Local-energy lower bounds in the M = 0⁺ sector of charges −2, −1, +3 with masses 4, 1, 1 in a plane

Particles 1, 2 and 3 have charges −2, −1, +3 and masses 4, 1, 1, and move in a continuous plane, with 1/r potentials. With ħ = 1,
H = p₁²/8 + p₂²/2 + p₃²/2 − 6/r₁ − 3/r₂ + 2/r₁₂,
where r₁ and r₂ are measured from particle 3 and p₃ = −p₁ − p₂.
The M = 0⁺ sector has angular momentum 0 and even parity under reflection. Its continuum starts at E∞ = −57.6, the 1s energy of the pair (1, 3), whose reduced mass is 0.8. Bound the bottom E₁ of its spectrum from below without knowing any higher level, with gaps relative to the binding energy B = E∞ − E₁.

Bounds and the final range are rounded outwards (lower ends down, upper ends up). Gaps come from the printed numbers.

Barta's inequality. Take φ = exp(−S), which needn't be normalizable. Writing ψ = φf gives ⟨H⟩ = ∫ |φ|² Σᵢ|∇ᵢf|²/(2mᵢ) + ⟨Hφ/φ⟩, so E₁ is at least the infimum of the local energy Hφ/φ = V + Σᵢ(ΔᵢS − |∇ᵢS|²)/(2mᵢ). The poles of the potential V cancel if S's slope in each distance is exactly that pair's reduced mass times its attraction, divided by ½ (in a plane), here 0.8 × 6/0.5, 0.5 × 3/0.5 and −0.8 × 2/0.5. That gives S₀ = 9.6r₁ + 3r₂ − 3.2r₁₂ and, with θᵢ the angle at particle i,
Hφ/φ = −73 + 7.68 cos θ₁ + 9.6 cos θ₂ − 28.8 cos θ₃.
This is least on a straight line, since a stationary triangle would need all three cosines' coefficients to share a strict sign. With particle 1, 2 or 3 in the middle it is −99.88, −103.72 or −26.92, so E₁ ≥ −103.72. Dropping the repulsion and p₃² gives −306, which is worse. From above, 140 Hylleraas terms give E₁ ≤ −59.410, which sets the scale B ≈ 1.810.

Cubic corrections. Take S = S₀ + P/(ℓ² + r₁² + r₂²) with ℓ = 0.3, where the cubic P leaves those slopes unchanged wherever two particles meet. Hφ/φ is concave in P, so the best P solves a convex problem. Its terms were dropped one at a time, always the one least missed on a sample of triangles. The table admits them in the reverse order, and gives the best bound so far:
term added | E₁ ≥ | gap/B
r₁₂² | −103.72 | 24
r₁³ | −100 | 22
r₂(r₁² − r₁₂²) | −83.8 | 13
r₂³ | −82.2 | 13
r₁₂³ | −82 | 12
[r₁r₂(r₁ + r₂ − r₁₂) + r₁₂(r₁² + r₂²)/2] | −81.8 | 12
r₁(r₂² − r₁₂²) | −76.3 | 9.3
r₁² | −75.9 | 9.1
r₂² | −75.1 | 8.7
r₁₂(r₁² − r₂²) | −75 | 8.6
With all the terms, ℓ = 0.07 gives −85.7, ℓ = 0.1 gives −82.5 and ℓ = 0.7 gives −80.1.

Certificates. Clearing denominators turns Hφ/φ − E into a polynomial of degree 11, and its Bernstein coefficients are checked to be nonnegative on boxes of size and shape that cover all triangles, however large. With P's coefficients rounded, which can cost a little,
P = 1.1r₁₂² − 4r₁³ − 1.3r₂(r₁² − r₁₂²) proves E₁ ≥ −84.1;
P = r₁₂² − 2.5r₁³ − 0.5r₂³ − r₂(r₁² − r₁₂²) proves E₁ ≥ −83.4;
P = 0.333r₁² + 0.157r₂² + 1.12r₁₂² − 4.62r₁³ − 2.74r₂³ − 2.4r₁₂³ − 2.48r₁(r₂² − r₁₂²) − 3.62r₂(r₁² − r₁₂²) + 4.26[r₁r₂(r₁ + r₂ − r₁₂) + r₁₂(r₁² + r₂²)/2] proves E₁ ≥ −75.2. On a few triangles, the local energy of S₀ compares as follows with that for the last P, whose three parts use the unrounded slopes:
r₁, r₂, r₁₂ | Hφ/φ for S₀ | S's three slopes | V | terms linear in S | quadratic term | Hφ/φ
0.1, 0.2, 0.1 | −100 | 9.53, 1.97, −0.574 | −55 | 66 | −80 | −69
0.1, 0.5, 0.4 | −100 | 9.65, −0.207, 1.75 | −61.0 | 61.3 | −53.6 | −53.3
0.1, 0.5, 0.6 | −27 | 9.54, 0.0684, 1.26 | −63 | 51 | −60 | −72
0.2, 0.1, 0.1 | −104 | 7.37, 3.27, −0.736 | −40 | 54 | −70 | −56
0.2, 0.3, 0.4 | −52 | 7.78, 1.54, 1.49 | −35 | 9 | −43 | −69
0.3, 0.4, 0.5 | −61 | 6.92, 1.43, 1.31 | −23.5 | 3.1 | −35.9 | −56.3
0.4, 0.5, 0.1 | −100 | 7.95, 2.10, −1.73 | −1 | 9 | −62 | −54
0.5, 0.2, 0.4 | −88 | 4.45, 3.91, 0.766 | −22 | 26 | −39 | −35

What holds the cubic bound down at ℓ = 0.3. The dual optimum (uncertified) is a distribution over the triangles where Hφ/φ is least. Each row merges nearby triangles and shows the heaviest:
weight | r₁, r₂, r₁₂
39% | 0.116, 0.313, 0.388
17% | infinitely large, as 1.00 : 1.00 : ≈ 0 (flat)
17% | 0.0889, 0.0889, ≈ 0 (flat)
9% | 0.012, 0.187, 0.175 (flat)
8% | 0.129, ≈ 0, 0.129 (flat)
6% | ≈ 0, 0.185, 0.185 (flat)
4% | all others

Higher degrees. Take S = S₀ + P/(ℓ² + r₁² + r₂²)ⁿ, with P of degree 2n + 1 and ℓ from a coarse scan:
n | coefficients | ℓ | E₁ ≥ | gap/B | seconds
1 | 10 | 0.3 | −75 | 8.6 | 0.5
2 | 40 | 0.2 | −61.58 | 1.2 | 5
3 | 98 | 0.1 | −59.91 | 0.28 | 40
So −59.91 ≤ E₁ ≤ −59.410. The binding energy lies between 1.810 and 2.310.